Closed-form bounds for a C₂₃H₁₇ radical with four hexagons in the Hubbard model

The molecule is C₂₃H₁₇, with the SMILES [CH2]c1ccc2cc3ccc(C=Cc4ccccc4)cc3cc2c1. Its 23 carbons, numbered in that order, have one π orbital each, and the 26 bonds are 1–2–…–18, 19–20–21–22–23, 2–23, 5–22, 7–20, 10–19 and 13–18. The Hamiltonian is H = −t Σ hᵢⱼ + U Σ nᵢ↑nᵢ↓, where hᵢⱼ = Σσ (c†ᵢσ cⱼσ + h.c.) hops along a bond. Here t = 1 and U = 2.4, so energies are in units of t.

We bracket E₀, the lowest energy of this finite lattice model with 23 π electrons, from the bond graph and its spectrum. Working figures are rounded, while bounds come from interval arithmetic.

Bounds are rounded outwards (lower ones down, upper ones up), and working figures to the nearest. Gaps and percentages come from the printed bounds.

The graph is bipartite, with the 12 atoms 1, 3, 5, 7, 9, 11, 13, 15, 17, 19, 21 and 23 on one sublattice and 11 on the other, so by Lieb's theorem the ground state has spin 1/2. Its adjacency matrix A has one zero eigenvalue, and the others are ±x, where y = x² solves y¹¹ − 26y¹⁰ + 289y⁹ − … − 136 = 0. So x = 2.4438, 2.1864, 2.0766, 1.7178, 1.4142 (twice), 1.1854, 1 (twice), 0.6486 and 0.3979. Dropping the repulsion gives E₀ ≥ −2Σx ≥ −30.970.

At half filling the repulsion equals 1.2Σ(nᵢ − 1)². Shared equally among each atom's bonds, it leaves 26 dimers, whose lowest states are singlets at w/2 − √(w²/4 + 4), with w the mean of 2.4/degree over the two ends.

degrees | bonds | w | energy ≥
1 and 3 | 1 | 8/5 | −1.3541
2 and 2 | 7 | 6/5 | −1.4881
2 and 3 | 16 | 1 | −1.5616
3 and 3 | 2 | 4/5 | −1.6397

These add up to −40.0358, worse than dropping the repulsion. Give each atom all of its repulsion and half of each hop. Its d neighbours act as one orbital with hopping √d/2, so that star's lowest energy is 0.6 − √(0.36 + d). With one of degree 1, 15 of degree 2 and seven of degree 3, E₀ ≥ −0.5662 − 15×0.9363 − 7×1.2331 = −23.2424.

Langer and Mattis's bound splits H − 13.8 by spin, into two copies of Tσ + 0.6Σsᵢ(nᵢσ − ½), where Tσ is one spin's hopping and sᵢ = 2nᵢ,−σ − 1 = ±1 is conserved. With s the diagonal matrix of those signs, each is at least −½tr√(A² + 0.36 − 0.6(As + sA)). Changing sign on one sublattice reverses only the last term, so by concavity it can be dropped:
E₀ ≥ 13.8 − tr√(A² + 0.36) ≈ 13.8 − 2(2.5164 + 2.2672 + 2.1615 + 1.8196 + 2×1.5362 + 1.3286 + 2×1.1662 + 0.8836 + 0.7199) − 0.6 = −21.0032, and the certified bound is E₀ ≥ −21.004.

For upper bounds, let the two spins fill the negative levels of −A with opposite staggered potentials ±Δ. At Δ = 0.5, with ω = √(x² + Δ²), each eigenvalue ±x contributes −x²/ω to the hopping energy and Δ/ω to the total staggered moment.

x | eigenvalues | ω | x²/ω | Δ/ω
2.4438 | 2 | 2.4944 | 2.3942 | 0.2004
2.1864 | 2 | 2.2428 | 2.1314 | 0.2229
2.0766 | 2 | 2.1359 | 2.0189 | 0.2341
1.7178 | 2 | 1.7891 | 1.6493 | 0.2795
1.4142 | 4 | 1.5000 | 1.3333 | 0.3333
1.1854 | 2 | 1.2865 | 1.0922 | 0.3887
1.0000 | 4 | 1.1180 | 0.8945 | 0.4472
0.6486 | 2 | 0.8190 | 0.5137 | 0.6105
0.3979 | 2 | 0.6390 | 0.2478 | 0.7825
0.0000 | 1 | 0.5000 | 0.0000 | 1.0000

The hopping energy is −29.0062, and the moment per atom is m = 0.41562. Each atom's double occupancy is (1 − mᵢ²)/4, and uneven moments only lower the total, so this spin-density wave's repulsion is at most 13.8(1 − m²) ≈ 11.4162, and E₀ ≤ −17.590. A self-consistent unrestricted determinant reaches −17.714, with |n↑ − n↓| = 0.77 (1), 0.51 (23), 0.49 (21), 0.47 (12), 0.46 (6, 11, 19), 0.43 (3), 0.42 (4), 0.40 (8), 0.39 (9), 0.34 (14, 18), 0.33 (2), 0.32 (16), 0.31 (10), 0.30 (5), 0.29 (7, 15, 17, 22), 0.28 (20) and 0.25 (13) on the atoms in brackets.

A product of singlets puts the six-electron ground state on the hexagons {2, 3, 4, 5, 22, 23}, {7, 8, 9, 10, 19, 20} and {13, 14, 15, 16, 17, 18} (at most −4.9928 each) and the two-electron one on 11–12 (1.2 − √5.44 = −1.1324), and leaves one electron on each of atoms 1, 6 and 21. The other seven bonds average to zero, so E₀ ≤ −16.110.

With the unrestricted determinant, −21.004 ≤ E₀ ≤ −17.714, a gap of 19% of that state's binding energy from separate atoms. Redoing the closed-form constructions at other U gives:

U | E₀ ≥ | ≤ spin-density wave | ≤ product of singlets | gap to the best of these
0.5 | −28.379 | −28.100 | −23.591 | 0.99%
1 | −26.091 | −25.238 | −21.364 | 3.4%
2 | −22.286 | −19.618 | −17.464 | 14%
4 | −16.898 | −11.938 | −11.834 | 42%
8 | −10.957 | −6.352 | −6.616 | 66%
16 | −6.164 | −3.230 | −3.427 | 80%